Testing the harmonic approximation for a well between two plateaus

(a) A particle on the line has H = −d²/dx² + V with V = (1/2) tanh⁴x − (1/4) tanh³x + 8 tanh²x (ħ²/2m = 1). E₀ is its lowest energy. Let C be the estimate of E₀ from the harmonic approximation at the minimum of V. Prove or refute the claim E₀ ≥ C.
(b) As in (a), with V = (1/2) tanh⁴x − 2 tanh³x + 8 tanh²x.
(c) As in (a), with V = (1/2) tanh⁴x − 4 tanh³x + 8 tanh²x.

Bounds are rounded outwards (lower ones down, upper ones up), and in the proof C is rounded towards E₀. Gaps and percentages come from the rounded numbers as printed.

(a) Put t = tanh x ∈ (−1, 1), so that t′ = 1 − t² and V = t⁴/2 − t³/4 + 8t², which tends to 35/4 on the left and 33/4 on the right.

V has its least value 0 at t = 0, where its second derivative in x is 16. So C = √8 = 2√2 > 2.8284.

Take ψ = φ = (sech x)^(5/2), so that ψ′/φ = −5t/2. Averaging over the normalized φ², (n + 5)⟨tⁿ⁺¹⟩ = n⟨tⁿ⁻¹⟩, so ⟨t²⟩ = 1/6, ⟨t³⟩ = 0 and ⟨t⁴⟩ = 1/16. Then
  kinetic = ⟨25t²/4⟩ = 25/24
  potential = ⟨t⁴/2 − t³/4 + 8t²⟩ = 1/32 + 4/3 = 131/96
and E₀ ≤ 25/24 + 131/96 = 77/32 < 2.4063. That is less than C, so the claim is false.

A valid lower bound. For real W(x), integrating ‖ψ′ + Wψ‖² by parts gives H = A†A + U, with A = d/dx + W and U = V + W′ − W². As A†A ≥ 0, E₀ ≥ inf U, and a number lies under U if the difference can be written with no negative term. With W = bt + a, U = t⁴/2 − t³/4 + (−b² − b + 8)t² − 2abt + b − a², and inf U is largest near a = −0.00896 and b = 2.40. For W = 12t/5 − 3/250,
  W′ = 12/5 − 12t²/5 and W² = 144t²/25 − 36t/625 + 9/62500
  U = t⁴/2 − t³/4 − 4t²/25 + 36t/625 + 149991/62500
  U − 1189/500 = (1/2)(t² − t/4 − 1/5)² + (7/800)(t + 76/175)² + 9/43750 ≥ 0
so E₀ ≥ 1189/500 = 2.378.

So 2.3780 ≤ E₀ ≤ 2.4063, a gap of 1.2% of the zero-point energy. Numerically (uncertified) E₀ ≈ 2.40489. On the same scale the lower bound misses it by 1.1%, and the upper by 0.059%. C ≈ 2.82843 lies above the numerical E₀ by 18% of that scale.

(b) Put t = tanh x ∈ (−1, 1), so that t′ = 1 − t² and V = t⁴/2 − 2t³ + 8t², which tends to 21/2 on the left and 13/2 on the right.

V has its least value 0 at t = 0, where its second derivative in x is 16. So C = √8 = 2√2 > 2.8284.

Take ψ = φ = e^(x/4) (sech x)^(5/2), so that ψ′/φ = 1/4 − 5t/2. Averaging over the normalized φ², (n + 5)⟨tⁿ⁺¹⟩ = n⟨tⁿ⁻¹⟩ + (1/2)⟨tⁿ⟩, so ⟨t⟩ = 1/10, ⟨t²⟩ = 7/40, ⟨t³⟩ = 23/560 and ⟨t⁴⟩ = 611/8960. Then
  kinetic = ⟨25t²/4 − 5t/4 + 1/16⟩ = 35/32 − 1/8 + 1/16 = 33/32
  potential = ⟨t⁴/2 − 2t³ + 8t²⟩ = 611/17920 − 23/280 + 7/5 = 3461/2560
and E₀ ≤ 33/32 + 3461/2560 = 6101/2560 < 2.3833. That is less than C, so the claim is false.

A valid lower bound. With W = kt² + bt + a, U = (1/2 − k²)t⁴ − (2bk + 2k + 2)t³ + (−2ak − b² − b + 8)t² + (2k − 2ab)t + b − a², and inf U is largest near a = −0.122, b = 2.38 and k = −0.283. For W = −3t²/10 + 119t/50 − 1/8,
  W′ = 3t³/5 − 119t²/50 − 3t/5 + 119/50 and W² = 9t⁴/100 − 357t³/250 + 28697t²/5000 − 119t/200 + 1/64
  U = 41t⁴/100 + 7t³/250 − 597t²/5000 − t/200 + 3783/1600
  U − 471/200 = (41/100)(t² + 7t/205 − 3/20)² + (2/1875)(t − 3/8)² + 158t²/76875 ≥ 0
so E₀ ≥ 471/200 = 2.355.

So 2.3550 ≤ E₀ ≤ 2.3833, a gap of 1.2% of the zero-point energy. Numerically (uncertified) E₀ ≈ 2.37292. On the same scale the lower bound misses it by 0.76%, and the upper by 0.44%. C ≈ 2.82843 lies above the numerical E₀ by 19% of that scale.

(c) Put t = tanh x ∈ (−1, 1), so that t′ = 1 − t² and V = t⁴/2 − 4t³ + 8t², which tends to 25/2 on the left and 9/2 on the right.

V has its least value 0 at t = 0, where its second derivative in x is 16. So C = √8 = 2√2 > 2.828.

Take ψ = φ = e^(x/3) sech²x, so that ψ′/φ = 1/3 − 2t. Averaging over the normalized φ², (n + 4)⟨tⁿ⁺¹⟩ = n⟨tⁿ⁻¹⟩ + (2/3)⟨tⁿ⟩, so ⟨t⟩ = 1/6, ⟨t²⟩ = 2/9, ⟨t³⟩ = 13/162 and ⟨t⁴⟩ = 25/243. Then
  kinetic = ⟨4t² − 4t/3 + 1/9⟩ = 8/9 − 2/9 + 1/9 = 7/9
  potential = ⟨t⁴/2 − 4t³ + 8t²⟩ = 25/486 − 26/81 + 16/9 = 733/486
and E₀ ≤ 7/9 + 733/486 = 1111/486 < 2.287. That is less than C, so the claim is false.

A valid lower bound. With W = bt³ + at, U = −b²t⁶ + (−2ab − 3b + 1/2)t⁴ − 4t³ + (−a² − a + 3b + 8)t² + a, and inf U is largest near a = 1.91 and b = −0.377. For W = 15t/8 − 3t³/8,
  W′ = 9t⁴/8 − 3t² + 15/8 and W² = 9t⁶/64 − 45t⁴/32 + 225t²/64
  U = −9t⁶/64 + 97t⁴/32 − 4t³ + 95t²/64 + 15/8
  U − 15/8 = −9t⁶/64 + 97t⁴/32 − 4t³ + 95t²/64 = (256/95)t²(t − 95/128)² + (9/64)t⁴(t + 1)(1 − t) + 1191t⁴/6080 ≥ 0
so E₀ ≥ 15/8 = 1.875.

So 1.875 ≤ E₀ ≤ 2.287, a gap of 18% of the binding energy (2.24 below the continuum at 9/2). Numerically (uncertified) E₀ ≈ 2.2625. On the same scale the lower bound misses it by 17%, and the upper by 1.1%. C ≈ 2.8284 lies above the numerical E₀ by 25% of that scale.